Casimir bounds for a Heisenberg magnet on a graph of nine sites and 15 bonds

Site i has spin sᵢ and spin vector Sᵢ (ħ = 1). Enclose the lowest eigenvalue E₀ of
  (a) H = 2S₁·S₂ + 2S₁·S₃ + 2S₂·S₃ + 3S₂·S₄ + 3S₃·S₄ + 2S₃·S₅ + 2S₃·S₆ + 3S₄·S₆ + 2S₅·S₆ + 2S₅·S₇ + 3S₅·S₈ + 3S₆·S₈ + 2S₆·S₉ + 2S₇·S₈ + 2S₈·S₉, with spin 1/2 on sites 1, 2, 3, 4 and 8; 5/2 on sites 5, 6, 7 and 9
  (b) H = 3S₁·S₂ + S₁·S₃ + S₂·S₃ + 2S₂·S₄ + S₃·S₄ + 3S₃·S₅ + 3S₃·S₆ + 2S₄·S₆ + S₅·S₆ + S₅·S₇ + 2S₅·S₈ + 2S₆·S₈ + 2S₆·S₉ + S₇·S₈ + 2S₈·S₉, with all spins 1/2

Bounds are rounded outwards (lower ones down, upper ones up). Percentages come from the rounded numbers as printed.

(a) Giving each term its own lowest eigenvalue, E₀ ≥ −365/4. Larger blocks can do better, and the addition of angular momenta solves some of them.

If the spins of two groups of sites add up to p ≥ q, the scalar product of their spin vectors is at least −q(p + 1). Allowing stars (a site with some of its neighbours), write H as the sum of the left sides in
  (1/2)S₁·(S₂ + S₃) ≥ −(1/2)·(1/2)·2 = −1/2
  S₂·(S₁ + S₄) ≥ −(1/2)·2 = −1
  (1/2)S₂·(S₁ + S₃ + S₄) ≥ −(1/2)·(1/2)·(5/2) = −5/8
  (3/2)S₃·(S₁ + S₂ + S₄ + S₅ + S₆) ≥ −(3/2)·(1/2)·(15/2) = −45/8
  (3/2)S₄·(S₂ + S₃ + S₆) ≥ −(3/2)·(1/2)·(9/2) = −27/8
  S₅·(S₇ + S₈) ≥ −(5/2)·4 = −10
  (1/2)S₅·(S₃ + S₆ + S₇ + S₈) ≥ −(1/2)·(5/2)·7 = −35/4
  S₆·(S₄ + S₅ + S₈ + S₉) ≥ −(5/2)·7 = −35/2
  (1/2)S₆·(S₃ + S₄ + S₅ + S₈ + S₉) ≥ −(1/2)·(5/2)·(15/2) = −75/8
  (1/2)S₇·(S₅ + S₈) ≥ −(1/2)·(5/2)·4 = −5
  (3/2)S₈·(S₅ + S₆ + S₇ + S₉) ≥ −(3/2)·(1/2)·11 = −33/4
  (1/2)S₉·(S₆ + S₈) ≥ −5
The shared terms add up: 1/2 + 1 + 1/2 = 2 for S₁·S₂, S₅·S₆; 1/2 + 3/2 = 2 for S₁·S₃, S₂·S₃, S₇·S₈; 1 + 1/2 + 3/2 = 3 for S₂·S₄, S₅·S₈, S₆·S₈; 3/2 + 3/2 = 3 for S₃·S₄; 3/2 + 1/2 = 2 for S₃·S₅, S₃·S₆, S₈·S₉; 3/2 + 1 + 1/2 = 3 for S₄·S₆; 1 + 1/2 + 1/2 = 2 for S₅·S₇, S₆·S₉. So E₀ ≥ −75.

Over all pairs of a group with total spin S, Σ Sᵢ·Sⱼ = [S(S+1) − Σ sᵢ(sᵢ+1)]/2. Allowing fully connected groups, write H as the sum of the left sides in
  S₃·(S₅ + S₆) ≥ −(1/2)·6 = −3
  3S₄·(S₂ + S₃ + S₆) ≥ −3·(1/2)·(9/2) = −27/4
  2[S₁·S₂ + S₁·S₃ + S₂·S₃] ≥ 2(3/4 − 3·(3/4))/2 = −3/2
  S₃·S₅ + S₃·S₆ + S₅·S₆ ≥ (3/4 − 3/4 − 2·(35/4))/2 = −35/4
  S₅·S₆ + S₅·S₈ + S₆·S₈ ≥ (3/4 − 2·(35/4) − 3/4)/2 = −35/4
  2[S₅·S₇ + S₅·S₈ + S₇·S₈] ≥ 2(3/4 − 2·(35/4) − 3/4)/2 = −35/2
  2[S₆·S₈ + S₆·S₉ + S₈·S₉] ≥ −35/2
Here 1 + 1 = 2 for S₃·S₅, S₃·S₆, S₅·S₆; 1 + 2 = 3 for S₅·S₈, S₆·S₈. So E₀ ≥ −255/4 = −63.75. Allowing bipartite blocks (two groups with every bond between them) gains nothing.

For an upper bound, take the state with
  S₃ + S₆ + S₇ + S₈ (spin 6) and S₄ + S₅ + S₉ (spin 11/2) coupled to spin 1/2 up, with scalar product −77/2 and ⟨S₃ᶻ⟩ = ⟨S₈ᶻ⟩ = 7/36, ⟨S₄ᶻ⟩ = −1/6, ⟨S₅ᶻ⟩ = ⟨S₉ᶻ⟩ = −5/6, ⟨S₆ᶻ⟩ = ⟨S₇ᶻ⟩ = 35/36
  the singlet S₁·S₂ = −3/4
In a group of sites at its largest spin p, Sᵢ acts as sᵢ/p times the group's spin, and an inner bond gives sᵢsⱼ. The moments follow from a rule: if spins p and q are coupled to total spin S with Sᶻ = S, the first has the mean z component [S(S+1) + p(p+1) − q(q+1)]/(2S + 2). A bond between separate factors of the state gives ⟨Sᵢᶻ⟩⟨Sⱼᶻ⟩. This gives ⟨H⟩ = 2·(−3/4) + 3·(−7/24) + 2·(−35/24) + 2·(5/4) + 3·(−35/24) + 2·(−175/24) + 2·(−175/24) + 3·(−35/24) + 3·(5/4) + 2·(−175/24) + 2·(5/4) + 2·(−35/24) = −1247/24 ≤ −51.9583.

Hence −63.75 ≤ E₀ ≤ −51.9583, a gap of 23% of the trial energy's depth below the spectrum's mean (at 0).

(b) Term by term, E₀ ≥ −81/4.

Allowing stars, write H as the sum of the left sides in
  S₁·S₂ ≥ −(1/2)·(3/2) = −3/4
  S₃·S₅ ≥ −3/4
  S₈·S₉ ≥ −3/4
  2S₂·(S₁ + S₄) ≥ −2·(1/2)·2 = −2
  S₃·(S₁ + S₂ + S₄ + S₅ + S₆) ≥ −(1/2)·(7/2) = −7/4
  S₅·(S₃ + S₇ + S₈) ≥ −(1/2)·(5/2) = −5/4
  S₆·(S₃ + S₄ + S₉) ≥ −5/4
  S₆·(S₃ + S₄ + S₅ + S₈ + S₉) ≥ −7/4
  S₈·(S₅ + S₆ + S₇ + S₉) ≥ −(1/2)·3 = −3/2
Here 1 + 2 = 3 for S₁·S₂; 1 + 1 + 1 = 3 for S₃·S₅, S₃·S₆; 1 + 1 = 2 for S₈·S₉, S₅·S₈, S₄·S₆, S₆·S₉, S₆·S₈. So E₀ ≥ −47/4 = −11.75.

Allowing fully connected groups, write H as the sum of the left sides in
  S₄·S₆ ≥ −3/4
  2S₂·(S₁ + S₄) ≥ −2
  S₃·(S₅ + S₆) ≥ −1
  S₅·(S₃ + S₈) ≥ −1
  S₁·S₂ + S₁·S₃ + S₂·S₃ ≥ (3/4 − 3·(3/4))/2 = −3/4
  S₃·S₄ + S₃·S₆ + S₄·S₆ ≥ −3/4
  S₃·S₅ + S₃·S₆ + S₅·S₆ ≥ −3/4
  S₅·S₇ + S₅·S₈ + S₇·S₈ ≥ −3/4
  2[S₆·S₈ + S₆·S₉ + S₈·S₉] ≥ −3/2
Here 1 + 1 = 2 for S₄·S₆, S₅·S₈; 2 + 1 = 3 for S₁·S₂; 1 + 1 + 1 = 3 for S₃·S₅, S₃·S₆. So E₀ ≥ −37/4 = −9.25. Allowing bipartite blocks gains nothing.

For an upper bound, take 3a − b − c, where a = (1,2)(3,5)(4,6)(8,9), b = (1,2)(3,9)(4,6)(5,8), c = (1,6)(2,4)(3,5)(8,9) are products of singlets (↑↓ − ↓↑)/√2, with the free spin up. Between two of them, Sᵢ·Sⱼ is −3/4 or 3/4 times the overlap if their bonds link i to j in an odd or even number of steps, and otherwise 0. So
  ⟨a|H|a⟩ = (3/4)(−3 − 3 − 2 − 2) = −15/2
  ⟨a|b⟩ = −1/2, ⟨a|H|b⟩ = (−3/8)(−3 − 3 − 2 − 2 − 2) = 9/2
  ⟨a|c⟩ = −1/2, ⟨a|H|c⟩ = (−3/8)(−3 − 2 − 3 − 2 − 2) = 9/2
  ⟨b|H|b⟩ = (3/4)(−3 − 2 − 2) = −21/4
  ⟨b|c⟩ = 1/4, ⟨b|H|c⟩ = (3/16)(−3 − 2 − 3 − 2 − 2 − 2) = −21/8
  ⟨c|H|c⟩ = (3/4)(−2 − 3 − 2) = −21/4
and ⟨H⟩ = [9·(−15/2) − 6·(9/2) − 6·(9/2) − 21/4 + 2·(−21/8) − 21/4]/[9 − 6·(−1/2) − 6·(−1/2) + 1 + 2·(1/4) + 1] = −549/70 ≤ −7.8428.

Hence −9.25 ≤ E₀ ≤ −7.8428, a gap of 18% of the trial energy's depth below the spectrum's mean (at 0). Numerically (uncertified) E₀ ≈ −8.1064, so the lower bound has 81% of the slack.